Frustrating spins 1/2 on a 10-site fragment of the face-centred cubic lattice

All 10 sites have spin s = 1/2. H = Σ J Sᵢ·Sⱼ over 19 bonds:
J = 1 on 1–2, 1–7, 2–3, 2–6, 2–8, 3–4, 3–9, 4–5, 4–10, 5–9, 6–7, 7–8, 8–9, 9–10
J = x on 1–6, 2–7, 3–8, 4–9, 5–10
As x rises from 0, bound the first point x* at which the ground state's total spin changes.

Bounds are rounded outwards (lower ones down, upper ones up), and the intercepts and slopes of the states' lines are rounded up. Percentages come from the printed bounds.

Write H = A + xB. For x ≤ 0, Lieb–Mattis applies to the sublattices {1,3,5,6,8,10} and {2,4,7,9}, of spins 6×1/2 = 3 and 4×1/2 = 2, so S = 1. Let E be the lowest energy with S = 1, and F that of the other 5 sectors. Certified diagonalization (<0.1 s) gives, at x = 0:
S | multiplets | energy ≥ | slope ⟨B⟩ ≤
0 | 42 | −4.914 | 1.064
1 | 90 | −5.340 | 1.193
2 | 75 | −3.957 | 1.199
3 | 35 | −2.132 | 1.157
4 | 9 | 0.392 | 1.176
The one sector left out has energy ≥ 3.499.

Split B into solvable pieces:
  S₁·S₆ ≥ −(1/2)×(1/2 + 1) = −0.75; likewise S₅·S₁₀
  S₂·S₇ ≥ −(1/2)×(1/2 + 1) = −0.75; likewise S₄·S₉
  S₃·S₈ ≥ −(1/2)×(1/2 + 1) = −0.75
So B ≥ −2×0.75 − 2×0.75 − 0.75 = −3.75. By Weyl, F ≥ −4.914 − 3.75x while E's state at x = 0 gives E ≤ −5.339 + 1.193x, so x* ≥ 0.425/4.943 ≥ 0.0859.

E and F are concave, so they lie above their chords and below their states' lines ⟨A⟩ + x⟨B⟩. The spin holds while one of E's lines is under F's chords, and has changed once one of F's lines is under E's chords. A coarse scan first finds the spin changed at x = 1, so start there.
x = 1: E ≥ −4.191 with line −5.259 + 1.07x, and F ≥ −4.209 (S = 0) with line −1.221 − 2.986x.
  −5.259 + 1.07x minus F's chord is −0.345 at 0 and 0.02 at 1, so x* ≥ 1×0.345/0.365 ≥ 0.945.
  −1.221 − 2.986x minus E's chord is 4.119 at 0 and −0.016 at 1, so x* ≤ 1×4.119/4.135 ≤ 0.997.
x = 0.97: E ≥ −4.223 with line −5.268 + 1.079x, and F ≥ −4.167 (S = 0) with line −3.425 − 0.763x.
  [0, 0.97] is safe: at worst, at 0.97, −4.221 < −4.167.
  −5.268 + 1.079x minus F's chord is −0.05437 at 0.97 and 0.02 at 1, so x* ≥ 0.97 + 0.03×0.05437/0.07437 ≥ 0.9919.
  −1.221 − 2.986x minus E's chord is 0.10558 at 0.97 and −0.016 at 1, so x* ≤ 0.97 + 0.03×0.10558/0.12158 ≤ 0.9961.
x = 0.995: E ≥ −4.1956 with line −5.2613 + 1.0712x, and F ≥ −4.1939 (S = 0) with line −1.2301 − 2.9785x.
  [0.97, 0.995] is safe: at worst, at 0.995, −4.195 < −4.194.
  −5.2613 + 1.0712x minus F's chord is −0.001556 at 0.995 and 0.0189 at 1, so x* ≥ 0.995 + 0.005×0.001556/0.020456 ≥ 0.9953.
  −1.2301 − 2.9785x minus E's chord is 0.0018925 at 0.995 and −0.0176 at 1, so x* ≤ 0.995 + 0.005×0.0018925/0.0194925 ≤ 0.9955.

So 0.9953 ≤ x* ≤ 0.9955. The width is 0.020% of the lower end, and Weyl's bound reached 8.6% of that end. To first order in x, S = 0 would cross at (−4.914 + 5.34)/(1.193 − 1.064) ≈ 3.30. Classical spins start to cant near 1.00. Further diagonalization finds a ground state with S = 0 at x = 0.998, 1, 1.5, 2, 3, 5 and 10.